Ising triangular-lattice fragment of four spins with a uniform cavity mode

With Pauli matrices X, Y, Z, and no cut-off on the quanta, whose energy is the unit,
H = h + a†a + gV(a + a†), g = 0.3,
h = 0.5(X₁ + X₂ + X₃ + X₄) − 0.25(Z₁Z₂ + Z₂Z₃ + Z₂Z₄ + Z₃Z₄),
V = X₁ + X₂ + X₃ + X₄.
Enclose the lowest energy E.

Bounds are rounded outwards (lower ones down, upper ones up). Gaps come from the printed numbers.

h has the lowest level −2.150. With |A|² = A†A, dropping |a + gV|² leaves h − 0.09V² ≥ −3.522, where
V² = 4 + 2(X₁X₂ + X₁X₃ + X₁X₄ + X₂X₃ + X₂X₄ + X₃X₄).
The bound ignores the commutators
C = [h, V] = −0.5i(Y₁Z₂ + Z₁Y₂ + Y₂Z₃ + Z₂Y₃ + Y₂Z₄ + Z₂Y₄ + Y₃Z₄ + Z₃Y₄),
D = [V, C] = −2(Y₁Y₂ − Z₁Z₂ + Y₂Y₃ − Z₂Z₃ + Y₂Y₄ − Z₂Z₄ + Y₃Y₄ − Z₃Z₄),
C†C = 2 + 0.5(X₁X₂ + Y₁Y₃ + Z₁Z₃ + Y₁Y₄ + Z₁Z₄ + X₂X₃ + Y₂Y₃ + Z₂Z₃ + X₂X₄ + Y₂Y₄ + Z₂Z₄ + X₃X₄ + Y₃Y₄ + Z₃Z₄) + 0.5(Y₁Z₂Y₃Z₄ + Y₁Z₂Z₃Y₄ + Z₁Y₂Y₃Z₄ + Z₁Y₂Z₃Y₄).

Eigenstates have ⟨[H, Va]⟩ = ⟨(C − V)a − gV²⟩ = 0. Adding cg times this and its adjoint turns the square into |a + g(1 − c)V − gcC|², and leaves h − g²[(1 + c²)V² − c(1 − c)D + c²C†C]. Its lowest level, a lower bound on E for any c, is at least −3.518 at c = 0.02, −3.517 at 0.03, −3.516 at 0.05, −3.520 at 0.1 and −3.535 at 0.15 (near the best of eleven values tried, 10 ms in all). For c = 0.05 the operator is
h − 0.090225V² + 0.004275D − 0.000225C†C = −0.36135 + 0.5(X₁ + X₂ + X₃ + X₄) − 0.1805625(X₁X₂ + X₂X₃ + X₂X₄ + X₃X₄) − 0.00855Y₁Y₂ − 0.24145Z₁Z₂ − 0.18045(X₁X₃ + X₁X₄) − 0.0001125(Y₁Y₃ + Z₁Z₃ + Y₁Y₄ + Z₁Z₄) − 0.0086625(Y₂Y₃ + Y₂Y₄ + Y₃Y₄) − 0.2415625(Z₂Z₃ + Z₂Z₄ + Z₃Z₄) − 0.0001125(Y₁Z₂Y₃Z₄ + Y₁Z₂Z₃Y₄ + Z₁Y₂Y₃Z₄ + Z₁Y₂Z₃Y₄).

The adiabatic bound works with the coordinate q = (a + a†)/2 instead. The zero-point energy of an oscillator of frequency κ gives a†a ≥ (1 − κ²)q² − (1 − κ)/2, and what is left can be minimized at each q. The lowest level of h + 0.6qV is concave in q, so it lies above its chords, and its slope is at most 2.4 in size. At q = −1.4, −1.2, …, 1.4 it is at least −1.594, −1.253, −1.049, −1.002, −1.098, −1.355, −1.726, −2.15, −2.597, −3.056, −3.522, −3.991, −4.462, −4.936, −5.411. With κ = 0.15 the worst piece is −2.086 − 2.375q + 0.9775q² − 0.425, at q ≈ 1.215, so E ≥ −3.954. A finer and wider grid gives −3.953 at κ = 0.15, and a coherent state at q = 1.2 gives E ≤ −3.495.

Ritz gives −2.893 with 1 quantum, −3.231 with 2, −3.461 with 4 and −3.49924 with 8. From below, E ≥ x if every 16×16 pivot Fₙ = h + n − x − (n + 1)g²VFₙ₊₁⁻¹V is positive, where a completed square shows Fₙ ≥ n/2 for large n. With that and Ritz at 21 quanta, E is in [−3.4993545, −3.4993544] (60 ms). Relative to the shift from h's level (≈ 1.35) the gaps are 1.7% (square), 1.2% (commutator) and 34% (adiabatic).

uncertified means | h | V² | D | C†C
lowest level at c = 0 | −2.12 | 15.58 | 2.55 | 3.99
at c = 0.05 | −2.11 | 15.64 | 2.38 | 3.99
Ritz state, with ⟨a†a⟩ ≈ 1.4 | −2.09 | 15.76 | 1.88 | 4.00

As g varies, with the lower bounds on the left:
g | square | commutator (c) | adiabatic (κ) | E | coherent state
0.075 | −2.233 | −2.232 (0.1) | −2.452 (0.7) | [−2.229, −2.228] | −2.225
0.15 | −2.484 | −2.481 (0.1) | −2.826 (0.45) | [−2.472, −2.471] | −2.466
0.225 | −2.912 | −2.907 (0.05) | −3.314 (0.3) | [−2.893, −2.892] | −2.886
0.3 | −3.522 | −3.516 (0.05) | −3.953 (0.15) | [−3.500, −3.499] | −3.495
0.45 | −5.292 | −5.286 (0.03) | −5.754 (0.1) | [−5.273, −5.272] | −5.270
0.6 | −7.794 | −7.790 (0.02) | −8.269 (0.05) | [−7.780, −7.779] | −7.779